Free energy of the spin-½ Heisenberg antiferromagnet on the quartz net with two types of bond at T = 6

The infinite quartz net has sites A, B and C in each cell (x,y,z). With a bare letter meaning cell 0, the bonds of type 1 are the translates of A–B, A–B(−1,0,0), A–C(−1,0,−1), A–C(0,−1,−1) and B–C; those of type 2 are the translates of B–C(0,−1,0). Each site has Pauli matrices σ = (X, Y, Z), and H is the sum of σᵢ·σⱼ over bonds of type 1 and 2 σᵢ·σⱼ over bonds of type 2. Bound f = −T ln tr e^(−H/T) per site.

Bounds are rounded outwards (lower ones down, upper ones up). Gaps and their scale Δ come from the printed numbers, and Δ is rounded up.

Cover the lattice with copies of a tile of N sites. The product of their Gibbs states gives Nf ≤ −T ln tr e^(−H_tile/T) + ⟨cut bonds⟩ (Gibbs–Bogoliubov). For a lower bound, put bonds related by H's symmetries in one class, and divide each coupling in the tile by the share of its class that the tiles keep. H is then the mean of that tiling's symmetric images, and as f is concave in H, Nf is at least the scaled tile's free energy.

The tile 1 = C(0,−1,0), 2 = A, 3 = B has these levels.
total spin 1/2: −3 − 2√3, −3 + 2√3
total spin 3/2: 3
The trace is 2e^(1.07735) + 2e^(−0.0774) + 4e^(−1/2) ≈ 10.151, and the cut bonds average zero, so f ≤ −4.6351. It lacks a class of bond, and so gives no lower bound.

The tile 1 = C(0,−1,0), 2 = A, 3 = B, 4 = C, 5 = B(0,1,0), 6 = A(1,1,0), repeated by (1,0,0), (0,2,0) and (0,0,1), has these levels.
total spin 0: −12.885, −7.678, −5.519, 0.460, 4.622
total spin 1: −13.246, −6.978, −6.067, −3.579, −3, 0.657, 2.789, 3.092, 5.334
total spin 2: the characteristic polynomial has the factor E³ − 5E² − 25E + 109, and the levels are −4.835, 1 − 2√3, 3.639, 1 + 2√3, 6.195
total spin 3: 7
With them unrounded, the trace is 3e^(2.21) + e^(2.15) + e^(1.28) + 3e^(1.16) + 3e^(1.01) + … ≈ 106.97, so f ≤ −4.6725. Scaling 2–3, 5–6 by 4 and 3–4 by 2 makes the trace 3e^(4.51) + e^(4.17) + e^(2.81) + 3e^(2.17) + e^(2.13) + … ≈ 471.7, so f ≥ −6.1564.

These are the bounds from the tiles found to keep the most squared coupling, with times that leave out that search.
N | bonds kept | f ≥ | f ≤ | time
3 | 2 of 6 | – | −4.6351 | 0.01 s
6 | 5 of 12 | −6.1564 | −4.6725 | 0.02 s
9 | 9 of 18 | −5.6694 | −4.7149 | 0.07 s
12 | 13 of 24 | −5.5010 | −4.7336 | 3 s

Now order the sites by z, then y, then x, then letter. Give each a shield, a few earlier sites, and let h be its bonds to earlier sites. By strong subadditivity, f is at least the mean over sites of ⟨h⟩ − T[S(site and shield) − S(shield)]. Each term alone is at least −T ln λmax(R), where R is e^(−h/T) traced over the site.
A has the earlier neighbours B(−1,0,0), C(−1,0,−1), C(0,−1,−1), and R has eigenvalues 2.094 (×4), 2.484 (×4). Its shield then grows by C(0,−1,0), C(0,0,−1), C(1,−1,−1).
B has the earlier neighbours A, C(0,−1,0), and R has eigenvalues 2.121, 2.677 (×3). Its shield then grows by C(0,0,−1), C(1,−1,−1), C(1,−1,0), C(1,0,−1).
C has the earlier neighbour B, and R = 2.094. Its shield then grows by C(1,−1,0), C(0,1,−1), C(−1,1,−1), C(0,0,−1), C(1,0,−1).
So −2 ln(2.484 × 2.677 × 2.094) gives f ≥ −5.27. The Markov entropy decomposition instead minimizes that mean over density matrices that agree wherever their images under H's symmetries overlap, with shields grown to k sites. Its gap to the best tiling's f ≤ −4.7336 is given relative to Δ = 0.841, the most that the best lower bound lets f lie below −T ln 2.
k | unknown averages | f ≥ | gap/Δ | time
1 | 12 | −5.2447 | 61% | 0.2 s
2 | 13 | −5.1577 | 50% | 0.2 s
3 | 25 | −5.1288 | 47% | 0.2 s
4 | 80 | −5.0263 | 35% | 0.4 s
5 | 287 | −5.0038 | 32% | 2 s
6 | 1049 | −4.9989 | 32% | 12 s

These are some uncertified averages in the density matrices that attain those bounds, with a dash where none of them holds the sites.
average | k = 1 | k = 2 | k = 6
⟨XX⟩ on A, B | −0.292 | −0.256 | −0.180
⟨XX⟩ on A, B(−1,0,0) | −0.289 | −0.257 | −0.186
⟨XX⟩ on B, C | −0.192 | −0.194 | −0.193
⟨XX⟩ on B, C(0,−1,0) | −0.407 | −0.405 | −0.403
⟨ZZ⟩ on B(−1,0,0), C(−1,0,−1) | 0.333 | 0.272 | 0.035
⟨ZZ⟩ on B(−1,0,0), C(0,−1,−1) | 0.333 | 0.272 | 0.029
⟨ZZ⟩ on C(−1,0,−1), C(0,−1,−1) | 0.333 | 0.095 | 0.035
⟨ZZ⟩ on A, C(0,−1,0) | 0.314 | 0.298 | 0.060
⟨ZZ⟩ on B, C(1,−1,0) | – | −0.351 | −0.042

For comparison, the high-temperature series −T ln 2 − (9/2)T⁻¹ − (13/3)T⁻² + (55/4)T⁻³ is no bound. It is set beside the bounds on f here.
T | k = 4 ≥ | tiles ≤ | series
24 | −16.832 | −16.771 | −16.830
12 | −8.725 | −8.597 | −8.715
6 | −5.027 | −4.733 | −4.966
3 | −3.843 | −3.161 | −3.552
3/2 | −3.872 | −2.675 | −1.892